Stability against breakup of a trion on a neutral donor with hole mass 20 and electron mass 1 in a plane

Five point charges move in a continuous plane, with H = Σ pᵢ²/2mᵢ + Σᵢ<ⱼ qᵢqⱼ/rᵢⱼ and ħ = 1. Particles 1 to 5 have charges +1, +1, −1, −1, −1 and masses ∞, 20, 1, 1, 1. E is the bottom of the spectrum. No exclusion principle is imposed, as if identical particles were bosons or all had different internal states. Labels such as 13 name groups of particles. Is there a bound state, and by how much?

All bounds are rounded outwards (lower ones down, upper ones up). Percentages come from the printed numbers and, except the first trial function's, are rounded down.

By the HVZ theorem the continuum starts at the lowest breakup into two fragments. A trial energy proves binding only against lower bounds on those. A fragment with no attraction counts as 0, and a pair with attraction −g/r and ν = 1/mᵢ + 1/mⱼ has −2g²/ν. Triples are bounded below by a verified local energy (Barta) or by their pairs, and quadruples by a splitting into triples. Upper bounds come from Gaussians or from their own breakups. Rounded outwards:
13, 14, 15: g = 1, ν = 1, energy −2
23, 24, 25: g = 1, ν = 1.05, energy [−1.9048, −1.9047]
123, 124, 125: [−2.5375, −2.5214], at least 26% below its pair 13
134, 135, 145: [−2.2576, −2.2402], at least 12% below its pair 13
234, 235, 245: [−2.1427, −2.1292], at least 11% below its pair 23
1234, 1235, 1245: [−6.1529, −4.7969]
1345: [−3.0067, −2.2402]
2345: [−2.8640, −2.1292]

The breakups, up to symmetry, are:
fragments | their charges | energy
1234 + 5 | 0, −1 | [−6.1529, −4.7969]
134 + 25 | −1, 0 | [−4.1624, −4.1449]
234 + 15 | −1, 0 | [−4.1427, −4.1292]
123 + 45 | +1, −2 | [−2.5375, −2.5214]
1345 + 2 | −2, +1 | [−3.0067, −2.2402]
2345 + 1 | −2, +1 | [−2.8640, −2.1292]
345 + 12 | −3, +2 | 0
The lowest is 1234 + 5.

A first trial function is exp(−Σ aᵢⱼrᵢⱼ²), with a₁₃ = a₁₄ = a₁₅ = 0.42, a₂₃ = a₂₄ = a₂₅ = 0.39 and the rest zero. Its kinetic energy is Σaν ≈ (3 × 0.42 × 1 + 3 × 0.39 × 1.05) ≈ 2.49. Each ⟨1/r⟩ is √(2π/Ω), where Ω is the pair's resistance in a network of conductances aᵢⱼ: Ω₁₂ = 1.648, Ω₁₃ = Ω₁₄ = Ω₁₅ = 1.617, Ω₂₃ = Ω₂₄ = Ω₂₅ = 1.678, Ω₃₄ = Ω₃₅ = Ω₄₅ = 2.469. The potential energy is 1.953 − 3 × 1.971 − 3 × 1.935 + 3 × 1.595 ≈ −4.98. The total, about −2.49, is 60% short of −6.1529.

Sums of such Gaussians, symmetrized and with every aᵢⱼ locally optimized as a random search adds terms, under a growing cap on their widths, give in ball arithmetic the upper bounds U. Margins are relative, and rounded down.
Gaussians | U | margin below −6.1529 | below −4.7969 (no proof) | seconds
1 | −3.68 | −40.2% | −23.3% | 0.03
4 | −4.88 | −20.7% | 1.73% | 0.2
12 | −5.28 | −14.2% | 10.0% | 1
35 | −5.3642 | −12.9% | 11.8% | 2.8
100 | −5.3824 | −12.6% | 12.2% | 8.6
300 | −5.3849 | −12.5% | 12.2% | 47

The best U is 0.59 below the fragments' own upper bound, but two upper bounds prove nothing. Binding stays unproved until 1234 + 5 can be shown to lie above −5.3849. A separate splitting of H into triples gives E ≥ −9.244, so the binding energy is at most 4.45.

In the last trial state (⟨1/r⟩ is rounded so as to raise the energy, and ⟨r⟩ is uncertified):
pairs | qᵢqⱼ | ⟨1/r⟩ | ⟨r⟩ | ⟨r⟩ of the pair alone
12 | +1 | 2.3565 | 0.491 | –
13, 14, 15 | −1 | 3.0616 | 0.666 | 0.500
23, 24, 25 | −1 | 2.9733 | 0.680 | 0.525
34, 35, 45 | +1 | 1.6595 | 0.990 | –